Bazley against Temple for (π⁻, μ⁻, ¹⁴N)

With rounded mass ratios and Coulomb forces alone, (π⁻, μ⁻, ¹⁴N) has masses 4/3, 1 and 123 and charges −1, −1 and 7. In the 3D continuum (ħ = 1),
H = 3p₁²/8 + p₂²/2 + p₃²/246 + 1/r₁₂ − 7/r₁₃ − 7/r₂₃.
E is the bottom of the spectrum at zero total momentum.

Final and intermediate bounds are rounded outwards (lower ones down, upper ones up). Gaps come from the printed bounds.

1. Bazley's projection. Dropping p₃²/246 leaves the masses 4/3 and 1 around a fixed centre. Without 1/r₁₂ the ground state is exp(−28r₁₃/3 − 7r₂₃), at −98/3 − 49/2 = −343/6, and the next level is 147/8 higher. That alone gives E ≥ −57.167. The bare ground state has ⟨r₁₂⟩ = 3/(56/3) + 3/14 − (3·(28/3)² + 7·(28/3)·7 + 3·7²)/(2·(49/3)³) ≤ 0.2757, so by Cauchy–Schwarz 1/r₁₂ is at least 1/0.2757 times its projector. That lifts this one state and leaves the next level where it is.
E ≥ −343/6 + min(1/0.2757, 147/8) ≥ −53.540. It also shows that H's second level is at least −38.792.

2. Unscreened exponents. For ψ = exp(−9.23r₁₃ − 6.94r₂₃),
Hψ/ψ = −556660973/9840000 − 121/(49200r₁₃) − 11/(3075r₂₃) + 1/r₁₂ − (320281/615000)·cos θ, with θ the angle at 3.
1/r₁₃ has mean and standard deviation 9.23, and 1/r₂₃ has 6.94; cos θ has mean 0 and variance 1/3. These are independent. Particle 2's cloud has the potential 1/r − (6.94 + 1/r)e^(−13.88r), and ⟨1/r₁₂²⟩ = ∫k dk/((1 + k²/340.7716)(1 + k²/192.6544))².
⟨1/r₁₂⟩ = 9.23·6.94·(9.23² + 3·9.23·6.94 + 6.94²)/16.17³ ≈ 4.931915
⟨1/r₁₂²⟩ = 2·64.0562²·133.3565/37.0293² − 8·64.0562⁴·ln(9.23/6.94)/37.0293³ ≈ 41.67930, so Var(1/r₁₂) ≈ 17.356
⟨1/(r₁₂r₁₃)⟩ = 9.23²·6.94·23.11/16.17² ≈ 52.25680, so their covariance is about 6.7352
⟨1/(r₁₂r₂₃)⟩ = 6.94²·9.23·25.4/16.17² ≈ 43.18514, so their covariance is about 8.9576
⟨cos θ/r₁₂⟩ = 64.0562²/16.17³ ≈ 0.97049
H's mean is −556660973/9840000 − (121/49200)·9.23 − (11/3075)·6.94 + 4.931915, between −51.687 and −51.686, so E ≤ −51.686. Its variance, about ((121/49200)·9.23)² + ((11/3075)·6.94)² + (320281/615000)²/3 + 17.356 − (121/24600)·6.7352 − (22/3075)·8.9576 − (320281/307500)·0.97049, is at most 16.34.
Temple's inequality, mean − variance/(second level − mean), gives E ≥ −51.687 − 16.34/(51.686 − 38.792) ≥ −52.955.

3. Screened exponents. For ψ = exp(−9r₁₃ − 6.5r₂₃),
Hψ/ψ = −51169/984 − 29/(164r₁₃) − 55/(123r₂₃) + 1/r₁₂ − (39/82)·cos θ.
1/r₁₃ has mean and standard deviation 9, and 1/r₂₃ has 6.5.
⟨1/r₁₂⟩ = 9·6.5·(9² + 3·9·6.5 + 6.5²)/15.5³ ≈ 4.69320
⟨1/r₁₂²⟩ = 2·58.5²·123.25/38.75² − 8·58.5⁴·ln(9/6.5)/38.75³ ≈ 37.7871, so Var(1/r₁₂) ≈ 15.761
⟨1/(r₁₂r₁₃)⟩ = 9²·6.5·22/15.5² ≈ 48.2123, so their covariance is about 5.9735
⟨1/(r₁₂r₂₃)⟩ = 6.5²·9·24.5/15.5² ≈ 38.7768, so their covariance is about 8.2710
⟨cos θ/r₁₂⟩ = 58.5²/15.5³ ≈ 0.91900
H's mean is −51169/984 − (29/164)·9 − (55/123)·6.5 + 4.69320, between −51.806 and −51.805, so E ≤ −51.805. Its variance, about ((29/164)·9)² + ((55/123)·6.5)² + (39/82)²/3 + 15.761 − (29/82)·5.9735 − (110/123)·8.2710 − (39/41)·0.91900, is at most 16.44.
Temple's inequality gives E ≥ −51.806 − 16.44/(51.805 − 38.792) ≥ −53.070.

4. Retuned exponents, aimed at Temple's bound. For ψ = exp(−9.1r₁₃ − 6.8r₂₃),
Hψ/ψ = −5382317/98400 − 497/(4920r₁₃) − 89/(615r₂₃) + 1/r₁₂ − (1547/3075)·cos θ.
1/r₁₃ has mean and standard deviation 9.1, and 1/r₂₃ has 6.8.
⟨1/r₁₂⟩ = 9.1·6.8·(9.1² + 3·9.1·6.8 + 6.8²)/15.9³ ≈ 4.84442
⟨1/r₁₂²⟩ = 2·61.88²·129.05/36.57² − 8·61.88⁴·ln(9.1/6.8)/36.57³ ≈ 40.2206, so Var(1/r₁₂) ≈ 16.752
⟨1/(r₁₂r₁₃)⟩ = 9.1²·6.8·22.7/15.9² ≈ 50.5619, so their covariance is about 6.4777
⟨1/(r₁₂r₂₃)⟩ = 6.8²·9.1·25/15.9² ≈ 41.6107, so their covariance is about 8.6686
⟨cos θ/r₁₂⟩ = 61.88²/15.9³ ≈ 0.95260
H's mean is −5382317/98400 − (497/4920)·9.1 − (89/615)·6.8 + 4.84442, between −51.758 and −51.757, so E ≤ −51.757. Its variance, about ((497/4920)·9.1)² + ((89/615)·6.8)² + (1547/3075)²/3 + 16.752 − (497/2460)·6.4777 − (178/615)·8.6686 − (3094/3075)·0.95260, is at most 13.88.
Temple's inequality gives E ≥ −51.758 − 13.88/(51.757 − 38.792) ≥ −52.829.

Result: −52.829 ≤ E ≤ −51.805. Relative to the trial state's total binding, 51.805, the gaps are 10.4% (no repulsion), 3.3% (Bazley), 2.2% (Temple, unscreened exponents), 2.4% (Temple, screened exponents) and 2.0% (Temple, retuned exponents). A large basis gives −51.861 (uncertified), 0.968 above the lower bound and 0.056 below the upper. By Eckart's inequality, the ground state's weight in exp(−9r₁₃ − 6.5r₂₃) is at least (51.805 − 38.792)/(52.829 − 38.792) ≥ 0.927.